The hyperfine ground state of a copper complex with 9 nuclei

A spin 1/2, S₁, has H = Σ A S₁·I (model values, MHz) with 1 × ⁶³Cu (I = 3/2, A = 24), 1 × ¹H (I = 1/2, A = 6), 4 × ³⁵Cl (I = 3/2, A = 3), 2 × ¹⁴N (I = 1, A = −4) and 1 × ¹⁴N (I = 1, A = −15). Bound the lowest energy E₀.

Bounds are rounded outwards (lower ones down, upper ones up), term by term in the sums for δ. Errors come from the printed bounds.

E₀ is at least the sum of the minima of H's parts, and for spins a ≤ b a dot product lies between −a(b+1) and ab. Nucleus by nucleus, E₀ ≥ −24×(1/2)×(3/2 + 1) − 6×(1/2)×(1/2 + 1) − 4×3×(1/2)×(3/2 + 1) − 2×4×(1/2)×1 − 15×(1/2)×1 = −61.

Call the groups' total spins S₂ to S₆. A star of bonds has no sign problem, so by Perron–Frobenius the ground state has each at its largest size, K = 3/2 for S₂, 1/2 for S₃, 4×3/2 = 6 for S₄, 2×1 = 2 for S₅ and 1 for S₆. Lieb–Mattis gives its total spin, S = |3/2 + 1/2 + 6 − 2 − 1 − 1/2| = 9/2. The collinear state gives E₀ ≤ −(1/2)×(24×3/2 + 6×1/2 + 3×6 + 4×2 + 15×1) = −40, and group by group E₀ ≥ −24×(1/2)×(3/2 + 1) − 6×(1/2)×(1/2 + 1) − 3×(1/2)×(6 + 1) − 4×(1/2)×2 − 15×(1/2)×1 = −56.5.

Slice the couplings into nested layers, each with one coupling to a sum of spins S(…):
  18 S₁·S₂ ≥ −18×(1/2)×(3/2 + 1) = −22.5
  3 S₁·S(2,3) ≥ −3×(1/2)×(2 + 1) = −4.5
  3 S₁·S(2,3,4) ≥ −3×(1/2)×(8 + 1) = −13.5
  −4 S₁·S₅ ≥ −4×(1/2)×2 = −4
  −15 S₁·S₆ ≥ −15×(1/2)×1 = −7.5
So E₀ ≥ −52.

The negative couplings give at least −11.5, and the positive ones can be treated better. For spin 1/2 and A > 0 the ground state has every group up and the central spin down, mixed with single flip-flops. Its energy is −ΣAK/2 − δ, where the secular equation reads δ = Σ A²K/(2ΣAK + 2δ − A). Here 2ΣAK = 114 and A²K = 24²×3/2 = 864, 6²×1/2 = 18, 3²×6 = 54. The right side falls with δ, so upper and lower bounds alternate, starting from half the largest A:
  δ ≤ 12 gives δ ≥ 864/114 + 18/132 + 54/135 ≥ 7.578 + 0.136 + 0.4 = 8.114
  δ ≥ 8.114 gives δ ≤ 864/106.228 + 18/124.228 + 54/127.228 ≤ 8.134 + 0.145 + 0.425 = 8.704
  δ ≤ 8.704 gives δ ≥ 864/107.408 + 18/125.408 + 54/128.408 ≥ 8.044 + 0.1435 + 0.4205 = 8.608
  δ ≥ 8.608 gives δ ≤ 864/107.216 + 18/125.216 + 54/128.216 ≤ 8.0585 + 0.1438 + 0.4212 = 8.6235
So E₀ ≥ −11.5 − (114/4 + 8.6235) = −48.6235.

From above, couple spins of sizes a and b to c (a ⊗ b → c), step by step. In a coupled state Sᵢ acts as gᵢS(X) (projection theorem), with g = 1 at first. Joining X to Y adds the energy G times the product S(X)·S(Y), where G = Σ A gᵢgⱼ over the bonds between them:
  Align S(1,5,6) to 7/2: g = 1/7 for spin 1/2, 2/7 for spin 1 and 4/7 for spin 2, inner bonds −4×1 − 15×0.5 = −11.5.
  Align S(3,4) to 13/2: g = 1/13 for spin 1/2 and 12/13 for spin 6.
  S(1,5,6) with S₂, 7/2 ⊗ 3/2 → 2: product (6 − 15.75 − 3.75)/2 = −6.75, G = 24×(1/7) = 24/7, energy −162/7; g scales by (15.75 − 6.75)/6 = 3/2 and −1/2.
  S(1,2,5,6) with S(3,4), 2 ⊗ 13/2 → 9/2: product (24.75 − 6 − 48.75)/2 = −15, G = 6×(1/13)×(3/14) + 3×(3/14)×(12/13) = 9/13, energy −135/13.
So E₀ ≤ −11.5 − 162/7 − 135/13 = −8195/182, with S = 9/2.

Diagonalizing 197 states certifies −47.517 ≤ E₀ ≤ −47.516 MHz. Measured from the upper end, and relative to the 7.516 that it gains below the collinear state, the errors are 179% for nuclei, 120% for groups, 60% for layers, 15% for δ and 33% for the coupled state. At total Sᶻ = 9/2, ⟨Sᶻ⟩ ≈ −0.347 for S₁, 1.171 for S₂, 0.447 for S₃, 5.633 for S₄, −1.623 for S₅ and −0.782 for S₆, which add up to it apart from rounding.